One electron in CLi₃¹⁴⁺, with neighbouring nuclei 0.5 bohr apart

Nuclei of charges 6, 3, 3 and 3 are fixed with the last three 0.5 bohr from the first, in a plane at 120°. In atomic units and in the continuum, an electron has h = −∇²/2 − Σ Zₖ/rₖ. Bound its lowest level E.

Final and intermediate bounds are rounded outwards (lower ones down, upper ones up), with their coefficients rounded in the safe direction and distances between nuclei down. Gaps come from the printed bounds.

1. The united atom. With kinetic shares 2/5, 1/5, 1/5, 1/5, h is an average of atoms of charge 15, so E ≥ −15²/2 = −112.5.

2. One function on each nucleus. With K = (κ² − ∇²)/2, each 1/rₖ is K/κ on e^(−κrₖ) and at most K/(2κ) on its K-orthogonal complement (Coulomb Sturmians). In K's inner product their normalized overlap is S = (1 + κd)e^(−κd) at distance d. So h's nth level is at least −κ²/2 if Σ Zₖ + λₙ ≤ 2κ, where λₙ is the nth largest eigenvalue of SₖₗZₗ.
At κ = 10.6, S is at most 0.0315 (d = 0.5) and 0.0011 (d = 0.5√3), and λ₁ is at most the largest row sum with the weights 1, 0.063, 0.063, 0.063:
nucleus 1: 6 + 0.567·0.0315 ≤ 6.018
nuclei 2, 3 and 4: 3 + (6·0.0315 + 0.378·0.0011)/0.063 ≤ 6.007
As 15 + 6.018 ≤ 2·10.6, E ≥ −10.6²/2 = −56.18.

3. A ball around each nucleus. For any vector field F, −∇² ≥ div F − F². Take F outward, of size Z(1 − x²) with x = r/a, in disjoint balls of radius a, and zero outside. In a ball that leaves the potential −W, with W ≤ Z²(1 − x²)²/2 + 2Zx/a + Σ Zₖ/(dₖ − ax), summed over the other nuclei at distances dₖ. That sum is convex, so it lies below its chord. The resulting quartic is convex for x ≥ 0.6, and below that x² − x⁴/2 ≥ 0.82x². Outside the balls the attraction is harmonic, so it peaks on a surface, where it's below W. Hence E ≥ −max W.
Nucleus 1, a = 0.275: the chord runs from 9/0.5 = 18 to 9/0.225 = 40, so
W ≤ 36 + 65.64x − 36x² + 18x⁴ ≤ max(36 + 0.6·65.64 − 0.36·29.52, 83.64) = 83.64.
Nuclei 2, 3 and 4, a = 0.225: the chord runs from 6/0.5 + 6/0.866 ≤ 18.93 to 6/0.275 + 6/0.641 ≤ 31.18, so
W ≤ 23.43 + 38.92x − 9x² + 9x⁴/2 ≤ max(23.43 + 0.6·38.92 − 0.36·7.38, 57.85) = 57.85.
So E ≥ −83.64.

4. A trial state. Put e^(−s) at nucleus 1, with s = 6r. Its kinetic energy is (1/2)·6², and its potential is 6·v(s), with v = 1/s − (1/s + 1)e^(−2s).
Charge 6 at the centre: v = 1.
Charge 9 at distance 0.5: s = 3 and v ≥ 0.33002.
So E ≤ (1/2)·6² − 6·(6 + 9·0.33002) ≤ −35.82.

Result: −56.18 ≤ E ≤ −35.82. Relative to the trial state's total binding, 35.82, the gaps are 214% (united atom), 56.8% (Sturmians) and 134% (balls). The nuclei repel by 54/0.5 + 27/(0.5√3) ≥ 139.17, so the total is at least 82.99, above the −18 of separated nuclei.

Second case. Nuclei of charges 6, 3, 3 and 3 are fixed with the last three 0.8 bohr from the first, in a plane at 120°.

1. The united atom. As in the last case.

2. One function on each nucleus.
At κ = 10.6, S is at most 0.0020 (d = 0.8) and 0.0001 (d = 0.8√3), and λ₁ is at most the largest row sum with the weights 1, 0.01, 0.01, 0.01:
nucleus 1: 6 + 0.09·0.0020 ≤ 6.001
nuclei 2, 3 and 4: 3 + (6·0.0020 + 0.06·0.0001)/0.01 ≤ 4.201
As 15 + 6.001 ≤ 2·10.6, E ≥ −10.6²/2 = −56.18.

3. A ball around each nucleus.
Nucleus 1, a = 0.44: the chord runs from 9/0.8 = 11.25 to 9/0.36 = 25, so
W ≤ 29.25 + 41.03x − 36x² + 18x⁴ ≤ max(29.25 + 0.6·41.03 − 0.36·29.52, 52.28) = 52.28.
Nuclei 2, 3 and 4, a = 0.36: the chord runs from 6/0.8 + 6/1.385 ≤ 11.84 to 6/0.44 + 6/1.025 ≤ 19.50, so
W ≤ 16.34 + 24.33x − 9x² + 9x⁴/2 ≤ max(16.34 + 0.6·24.33 − 0.36·7.38, 36.17) = 36.17.
So E ≥ −52.28.

4. A trial state. Put e^(−s) at nucleus 1, with s = 6r. Its kinetic energy is (1/2)·6², and its potential is 6·v(s), with v = 1/s − (1/s + 1)e^(−2s).
Charge 6 at the centre: v = 1.
Charge 9 at distance 0.8: s = 4.8 and v ≥ 0.20825.
So E ≤ (1/2)·6² − 6·(6 + 9·0.20825) ≤ −29.24.

Result: −52.28 ≤ E ≤ −29.24. Relative to the trial state's total binding, 29.24, the gaps are 285% (united atom), 92.1% (Sturmians) and 78.8% (balls). The nuclei repel by 54/0.8 + 27/(0.8√3) ≥ 86.98, so the total is at least 34.7, above the −18 of separated nuclei.

Third case. Nuclei of charges 6, 3, 3 and 3 are fixed with the last three 1.2 bohr from the first, in a plane at 120°.

1. The united atom. As in the last case.

2. A ball around each nucleus.
Nucleus 1, a = 0.66: the chord runs from 9/1.2 = 7.5 to 9/0.54 ≤ 16.67, so
W ≤ 25.5 + 27.36x − 36x² + 18x⁴ ≤ max(25.5 + 27.36²/(4·29.52), 34.86) = 34.86.
Nuclei 2, 3 and 4, a = 0.54: the chord runs from 6/1.2 + 6/2.078 ≤ 7.888 to 6/0.66 + 6/1.538 ≤ 13.00, so
W ≤ 12.388 + 16.23x − 9x² + 9x⁴/2 ≤ max(12.388 + 0.6·16.23 − 0.36·7.38, 24.118) ≤ 24.12.
So E ≥ −34.86.

3. A trial state. Put e^(−s) at nucleus 1, with s = 6r. Its kinetic energy is (1/2)·6², and its potential is 6·v(s), with v = 1/s − (1/s + 1)e^(−2s).
Charge 6 at the centre: v = 1.
Charge 9 at distance 1.2: s = 7.2 and v ≥ 0.13888.
So E ≤ (1/2)·6² − 6·(6 + 9·0.13888) ≤ −25.49.

Result: −34.86 ≤ E ≤ −25.49. Relative to the trial state's total binding, 25.49, the gaps are 341% (united atom) and 36.8% (balls). The nuclei repel by 54/1.2 + 27/(1.2√3) ≥ 57.99, so the total is at least 23.13, above the −18 of separated nuclei.